Is there a gap in a four-state chain with the moves 01 ↔ 02, 03 ↔ 12 and 23 ↔ 32?

Each site of an infinite chain has the states |0⟩, |1⟩, |2⟩, |3⟩, and H = Σhᵢ, where hᵢ acts on 2 consecutive sites as P₁ + 3P₂ + P₃ + 2P₄, with orthogonal projectors on
P₁: |01⟩ − |02⟩
P₂: 2|03⟩ − |12⟩
P₃: |23⟩ − |32⟩
P₄: the span of |20⟩, |33⟩
Bound Δ, the infimum of the positive spectrum over all finite defects and domain walls between zero-energy states.

Lower bounds on the levels εₘ are rounded down.

The moves conserve the count N(1) + N(2) + 2N(3). Up to period 3, the repeating patterns on which no term acts are 0, 1, 2, 13 and 113.

On 3 sites, h₁+h₂ splits the strings on which it acts into connected classes. Those with the lowest nonzero levels are:
001 002 (and 4 more with this spectrum): [[1,−1], [−1,1]]/2, eigenvalues 0, 1
003 012 022: [[24,−12,0], [−12,11,−5], [0,−5,5]]/10, characteristic polynomial x(10x² − 40x + 27), eigenvalues 0, (20 − √130)/10, (20 + √130)/10
010 020 (and 1 more with this spectrum): [[1,−1], [−1,5]]/2, characteristic polynomial x² − 3x + 1, eigenvalues (3 − √5)/2, (3 + √5)/2
013 023 032 122: [[5,−5,0,0], [−5,10,−5,0], [0,−5,29,−12], [0,0,−12,6]]/10, characteristic polynomial x(2x − 7)(10x² − 15x + 3), eigenvalues 0, (15 − √105)/20, (15 + √105)/20, 7/2
033 123 132: [[44,−12,0], [−12,11,−5], [0,−5,5]]/10, characteristic polynomial 10x³ − 60x² + 59x − 6, eigenvalues 0.115, 1.09, 4.80
203 212: [[22,−6], [−6,3]]/5, characteristic polynomial 5x² − 25x + 6, eigenvalues (25 − √505)/10, (25 + √505)/10
223 232 322: [[1,−1,0], [−1,2,−1], [0,−1,1]]/2, eigenvalues 0, 1/2, 3/2
233 323 332: [[5,−1,0], [−1,2,−1], [0,−1,5]]/2, characteristic polynomial (2x − 5)(2x² − 7x + 4), eigenvalues (7 − √17)/4, 5/2, (7 + √17)/4

Lower bounds. Let εₘ be the least nonzero level of m consecutive terms with open ends. Terms more than 1 apart commute, so their products are ≥ 0, and ‖h‖ ≤ 3. Squaring the block and adding its translates, as Knabe did, then gives Δ ≥ (mεₘ − 3)/(m − 1), which no length below makes positive. A semidefinite program also looks for a γ for which H² − γH splits into positive m-term pieces and positive distant products, so Δ ≥ γ.
m | largest matrix | εₘ ≥ | in the class of | unknowns in the program | γ | seconds
2 | 4 | 0.1148 | 033 | 5 | fails (≈ −1.1) | 0.04
3 | 7 | 0.0190 | 0033 | 53 | fails (≈ −0.050) | 0.1
4 | 14 | 0.0117 | 00033 | 378 | none | 0.5
5 | 26 | 0.0117 | 000033 | – | not run | 0.6

Upper bounds. H maps a finite defect in such patterns only to other shapes and positions of it, and any positive level among these is at least Δ (z is the Bloch phase per step, tried at ±1). A search of hundreds of defects for low levels gave these examples:
- …222 000… cannot move. On it H = 2.
- …000 111… and …000 2 111… form a closed class, which stays in place. On it 2H = [[1,−1], [−1,1]]. Here there is 1 zero mode, and the next level is 1.
- …222 3 222… only hops, in steps of 1. On it 2H = 2 − z − z⁻¹. Its rank is 0 at z = 1 but 1 at z = −1. So a band rises continuously from zero, as about 0.50 times the squared change in wave number.

Hence Δ = 0, and no block of any length could give a positive bound.